Ising model on the honeycomb lattice, with J₁, J₂, J₃, W and h

The infinite honeycomb lattice consists of the integer points (x, y) with x − y not divisible by 3, with metric R² = x² + xy + y². Each site has a spin σ = ±1, and H = Σ J σᵢσⱼ + Σ W σᵢσⱼσₖ − Σ h σᵢ, counting each pair once, with couplings labelled by symmetry class. W acts on every image of the equilateral triangle (2,0), (0,1), (1,2) (1 per site).

class | R² | example | pairs per site
1 | 1 | (1,0) to (0,1) | 3/2
2 | 3 | (2,0) to (0,1) | 3
3 | 4 | (−1,0) to (1,0) | 3/2

Bound the ground-state energy per site, E₀, for (J₁, J₂, J₃, W, h) = (5, 2, −1, −1, 1), (3, 1, −1, 1, 5), (3, 2, 1, 1, 18), (5, 1, 1, 1, 15) and (20, 19, 20, 2, 87).

With spatial averages M = ⟨σ⟩, C = ⟨σᵢσⱼ⟩ and T = ⟨σᵢσⱼσₖ⟩, the energy per site is E = (3/2)J₁C₁ + 3J₂C₂ + (3/2)J₃C₃ + WT − hM. An inequality that holds in every state of a small cluster can be averaged over all the cluster's symmetry images. That makes it a linear constraint on these moments in any configuration, periodic or not. Below, a, b, c, … are the values on a cluster's sites, in order, and brackets give the classes of their pairs. Each step adds a constraint that the last optimum violates, and minimizes E again. The steps were picked from a wider search, with the final certificate known.

For (5, 2, −1, −1, 1), E = −M + (15/2)C₁ + 6C₂ − (3/2)C₃ − T. Term by term, E ≥ −17 at the moments (M, C₁, C₂, C₃, T) = (1, −1, −1, 1, 1).
On the pair a (1,0), b (0,1) [in class 1], L₁ = ⟨(1−a)(1−b)⟩ = 1 − 2M + C₁ ≥ 0. It was −2 at the last optimum; now linear programming gives E ≥ −16 at (0, −1, −1, 1, 1).
On the triangle a (1,0), b (2,0), c (0,1) [ab, ac in class 1; bc in 2], ⟨(a+b+c)²⟩ = 3 + 4C₁ + 2C₂ ≥ 1, as the sum is odd, so L₂ = 1 + 2C₁ + C₂ ≥ 0. It was −2; now E ≥ −9 at (1/2, 0, −1, 1, 1).
On (2,0), (0,1), (1,2) [all pairs in class 2], (a+b+c)² ≥ 1 gives L₃ = 1 + 3C₂ ≥ 0. It was −2; now E ≥ −22/3 at (1/3, −1/3, −1/3, 1, 1).
On (2,0), (0,1), (1,2) [all pairs in class 2; abc in T], L₄ = ⟨(1−a)(1−b)(1−c)⟩ = 1 − 3M + 3C₂ − T ≥ 0. It was −2; now E ≥ −20/3 at (−1/3, −1/3, −1/3, 1, 1).
On the centred triangle a (1,−1), b (1,0), c (2,0), d (0,1) [ab, bc, bd in 1; ac, ad, cd in 2], ⟨(a+b+c+d+1)²⟩ = 5 + 8M + 6C₁ + 6C₂ ≥ 1, so L₅ = 2 + 4M + 3C₁ + 3C₂ ≥ 0. It was −4/3; now E ≥ −70/11 at (−1/11, −5/11, −1/11, 1, 1).
On (−1,0), (1,0), (0,1) [bc in 1; ac in 2; ab in 3], (b+c−a)² ≥ 1 gives L₆ = 1 + C₁ − C₂ − C₃ ≥ 0. It was −4/11; now E ≥ −6 at (0, −1/3, −1/3, 1, 0).
The certificate is E + 6 = (5/2)L₂ + L₄ + (1/2)L₅ + L₆ + (1/2)(1 − C₃), in which no term is negative. From above, a search of periodic cells suggests σ = −1 only where x + y ≡ 0 mod 2 (4-site cell). Per cell 4 of 6, 8 of 12 and 0 of 6 pairs are antiparallel, which matches the optimum, so E₀ = −6.
Relative to the ordering energy (a uniformly random configuration’s energy minus this one’s), 6, the gap went 183%, 167%, 50%, 22%, 11%, 6.1%, 0, and dropping one constraint reopens it to 20% (L₂), 22% (L₄), 11% (L₅) or 6.1% (L₆). For general couplings the multipliers are (J₁ + 2J₂ + 5W + h)/2 on L₂, −W on L₄, (−3W − h)/4 on L₅, (2J₁ − 8J₂ − 11W − h)/4 on L₆ and (8J₂ + 11W + h − 2J₁ − 6J₃)/4 on (1 − C₃). Varying h alone, the proof holds for −1 ≤ h ≤ 3.

For (3, 1, −1, 1, 5), E = −5M + (9/2)C₁ + 3C₂ − (3/2)C₃ + T. With L₁ to L₆, E ≥ −20/3 at (1/3, −1/3, −1/3, 1, −1).
On the sites of L₅, ⟨(a+b+c+d−1)²⟩ = 5 − 8M + 6C₁ + 6C₂ ≥ 1, so L₇ = 2 − 4M + 3C₁ + 3C₂ ≥ 0. It was −4/3; now E ≥ −5 at (1/2, 0, 0, 1, −1).
On (2,0), (0,1), (1,2), add these lines, whose means follow the arrows:
  −(a + b + c) → −3M
  −(ab + ac + bc) → −3C₂
  3abc → 3T
Over 2³ states the least sum is −3, so L₈ = 1 − M − C₂ + T ≥ 0. It was −1/2, but (1/5, −1/5, −1/5, 1, −1) still reaches −5.
On a (1,−1), b (−1,0), c (1,0), d (2,0), e (0,1), add:
  −(a + c + e) − 2d → −5M
  2cd + ac + ce → 4C₁
  2(ad + de) + ae → 5C₂
  −bc → −C₃
  abe → T
Over 2⁵ states the least sum is −4, so L₉ = 4 − 5M + 4C₁ + 5C₂ − C₃ + T ≥ 0. It was −4/5; now E ≥ −9/2 at (1/2, 0, 0, 1, −1/2).
The certificate is E + 9/2 = (7/8)L₆ + (3/8)L₇ + (3/8)L₈ + (5/8)L₉. Take σ = −1 only at (0,1), (2,1), with periods (2,2), (−2,4) (8-site 2×2 cell). Per cell 6 of 12, 12 of 24 and 0 of 12 pairs are antiparallel, which matches the optimum, so E₀ = −9/2.
Relative to the ordering energy, 9/2, the gap went 48%, 11%, 11%, 0, and dropping one constraint reopens it to 16% (L₆), 2.6% (L₇), 3.7% (L₈) or 11% (L₉). The simpler choice of σ = −1 only where x + y ≡ 0 mod 2 (4-site cell) has moments (0, −1/3, −1/3, 1, 0), so the certificate's nonzero term is L₈ = 4/3, and it lies (3/8)·(4/3) = 1/2 above the lower bound.

For (3, 2, 1, 1, 18), E = −18M + (9/2)C₁ + 6C₂ + (3/2)C₃ + T. With L₁ to L₉, E ≥ −11 at (1/2, 0, 0, −1, −1/2).
On (−1,0), (1,0) [in class 3], L₁₀ = ⟨(1−a)(1−b)⟩ = 1 − 2M + C₃ ≥ 0. It was −1; now E ≥ −19/2 at (1/2, 0, 0, 0, −1/2).
On a (1,0), b (2,0), c (0,1), d (2,1), e (0,2) [ab, ac, bd, ce in 1; ad, ae, bc, de in 2; be, cd in 3], ⟨(a+b+c+d+e−2)²⟩ = 9 − 20M + 8C₁ + 8C₂ + 4C₃ ≥ 1, so L₁₁ = 2 − 5M + 2C₁ + 2C₂ + C₃ ≥ 0. It was −1/2; now E ≥ −35/4 at (1/2, 0, 0, 1/2, −1/2).
On the regular hexagon a (1,0), b (2,0), c (0,1), d (2,1), e (0,2), f (1,2) [ab, ac, bd, ce, df, ef in 1; ad, ae, bc, bf, cf, de in 2; af, be, cd in 3], ⟨(a+b+c+d+e+f−3)²⟩ = 15 − 36M + 12C₁ + 12C₂ + 6C₃ ≥ 1, so L₁₂ = 7 − 18M + 6C₁ + 6C₂ + 3C₃ ≥ 0. It was −1/2; now E ≥ −17/2 at (1/2, 0, 0, 2/3, −1/2).
The certificate is E + 17/2 = (3/8)L₁ + (23/16)L₄ + (3/8)L₇ + (39/16)L₈ + (1/2)L₁₂. Take σ = −1 only where 4x − y ≡ 1, 11 mod 12 (8-site cell). Per cell 6 of 12, 12 of 24 and 2 of 12 pairs are antiparallel, which matches the optimum, so E₀ = −17/2.
Relative to the ordering energy, 17/2, the gap went 29%, 12%, 2.9%, 0, and dropping one constraint reopens it to 0.65% (L₁), 24% (L₄), 0.65% (L₇), 29% (L₈) or 2.9% (L₁₂). For general couplings the multipliers are (3J₁ − 18J₂ − 15J₃ − 9W + 3h)/8 on L₁, (6J₂ + 3h − 9J₁ − 15J₃ − W)/16 on L₄, (3J₁ + 6J₂ − 3J₃ + 3W − h)/8 on L₇, (6J₂ + 15W + 3h − 9J₁ − 15J₃)/16 on L₈ and J₃/2 on L₁₂. Varying J₂ alone, the proof holds for 3/2 ≤ J₂ ≤ 13/6. Below 3/2 the structure is beaten by σ = −1 only at (1,0), with periods (3,0), (0,3) (6-site √3×√3 cell), with moments (2/3, 1/3, 1/3, 1/3, 0). Above 13/6 it is beaten by σ = −1 only where x ≡ 0 mod 3 (6-site √3×√3 cell), with moments (1/3, 1/9, −1/3, 1/9, −1).

For (5, 1, 1, 1, 15), E = −15M + (15/2)C₁ + 3C₂ + (3/2)C₃ + T. With L₁ to L₁₂, E ≥ −39/5 at (1/5, −3/5, 1/5, −1/5, −3/5).
On the regular hexagon a (1,0), b (2,0), c (0,1), d (2,1), e (0,2), f (1,2), add:
  −5(a + b + c + d + e + f) → −30M
  2(ab + ac + bd + ce + df + ef) → 12C₁
  ad + ae + bc + bf + cf + de → 6C₂
  2(af + be + cd) → 6C₃
  ade + bcf → 2T
Over 2⁶ states the least sum is −12, so L₁₃ = 6 − 15M + 6C₁ + 3C₂ + 3C₃ + T ≥ 0. It was −6/5; now E ≥ −36/5 at (1/5, −3/5, 1/5, 1/5, −3/5).
On a (2,−2), b (0,−1), c (1,−1), d (3,−1), e (1,0), f (2,0), g (−1,1), k (0,1), l (2,1), m (0,2), add:
  −(a + b + d + g + l + m) − 2(c + f + k) − 7e → −19M
  2(ac + bc + ce + df + ef + ek + fl + gk + km) → 18C₁
  2(ab + dl + gm) + ae + be + de + eg + el + em − (ad + bg + lm) → 9C₂
  ade + beg + elm → 3T
Over 2¹⁰ states the least sum is −13, so L₁₄ = 13 − 19M + 18C₁ + 9C₂ + 3T ≥ 0. It was −8/5; now E ≥ −64/9 at (1/3, −1/3, 1/9, 11/27, −5/9).
The certificate is E + 64/9 = (13/6)L₁ + (4/9)L₇ + (1/3)L₈ + (1/2)L₁₃ + (1/18)L₁₄. Take σ = −1 only where 4x − y ≡ 1, 4, 11, 14, 20, 22 mod 27 (18-site cell). Per cell 18 of 27, 24 of 54 and 8 of 27 pairs are antiparallel, which matches the optimum, so E₀ = −64/9.
Relative to the ordering energy, 64/9, the gap went 9.7%, 1.3%, 0, and dropping one constraint reopens it to 3.1% (L₁), 1.3% (L₇), 1.8% (L₈), 8.5% (L₁₃) or 1.3% (L₁₄). As M = 1/3 − (1/2)L₁ − (1/3)L₇ − (1/4)L₈ + (1/12)L₁₄, any configuration within ε of E₀ has 1/3 − (3/4)ε ≤ M ≤ 1/3 + (3/2)ε.

For (20, 19, 20, 2, 87), E = −87M + 30C₁ + 57C₂ + 30C₃ + 2T. With L₁ to L₁₄, E ≥ −56 at (0, −1/6, −1/3, −1, −1).
On the sites of L₁₂, ⟨(a+b+c+d+e+f−1)²⟩ = 7 − 12M + 12C₁ + 12C₂ + 6C₃ ≥ 1, so L₁₅ = 1 − 2M + 2C₁ + 2C₂ + C₃ ≥ 0. It was −1; now E ≥ −50 at (1/3, 1/3, −1/3, −1/3, −1).
On a (2,−3), b (0,−2), c (2,−2), d (0,−1), e (1,−1), f (3,−1), g (4,−1), k (1,0), l (2,0), m (−1,1), o (0,1), p (2,1), r (3,1), s (−2,2), t (0,2), u (−1,3), add:
  −k − 3(a + b + g + r + s + u) − 5(c + d + f + m + p + t) − 7(e + l + o) → −70M
  2(ac + bd + ce + de + fg + fl + lp + mo + ms + ot + pr + tu) → 24C₁
  2(cd + el + eo + fp + lo + mt) + ab + ae + be + cf + ck + dk + dm + fk + gl + gr + km + kp + kt + lr + os + ou + pt + su → 30C₂
  2(ad + bc + cl + do + ef + em + fr + gp + lt + mu + op + st) → 24C₃
  abe + cfk + dkm + glr + kpt + osu → 6T
Over 2¹⁶ states the least sum is −34, so L₁₆ = 17 − 35M + 12C₁ + 15C₂ + 12C₃ + 3T ≥ 0. It was −8/3; now E ≥ −228/5 at (1/5, 1/3, −1/3, −3/5, −3/5).
On a cluster of 16 sites, optimized weights (not listed), checked on all 2¹⁶ states, give L₁₇ = 29 − 53M + 10C₁ + 29C₂ + 20C₃ + 5T ≥ 0. It was −44/15; now E ≥ −1864/43 at (13/43, 7/43, −7/43, −17/43, −17/43).
The certificate is E + 1864/43 = (613/172)L₄ + (3/86)L₁₀ + (663/86)L₁₅ + (99/172)L₁₆ + (33/43)L₁₇. Take σ = −1 only where x ≡ 0 mod 3 (6-site √3×√3 cell). Per cell 4 of 9, 12 of 18 and 4 of 9 pairs are antiparallel, and the moments are (1/3, 1/9, −1/3, 1/9, −1), so −1864/43 ≤ E₀ ≤ −130/3. The gap, (3/86)·(4/9) = 2/129, comes from L₁₀ = 4/9. The search did not close it.
Relative to the ordering energy, 130/3, the gap went 29%, 15%, 5.2%, 0.036%, and dropping one constraint widens it to 9.2% (L₄), 0.078% (L₁₀), 16% (L₁₅), 0.45% (L₁₆) or 5.2% (L₁₇). The simpler choice of σ = −1 only where x − y ≡ 1, 2 mod 6 (4-site cell) has moments (0, 1/3, −1/3, −1, 0), so the certificate's nonzero terms are L₁₆ = 4 and L₁₇ = 8/3, and it lies (99/172)·4 + (33/43)·(8/3) = 187/43 above the lower bound.

The searches whose results were kept took 3 s.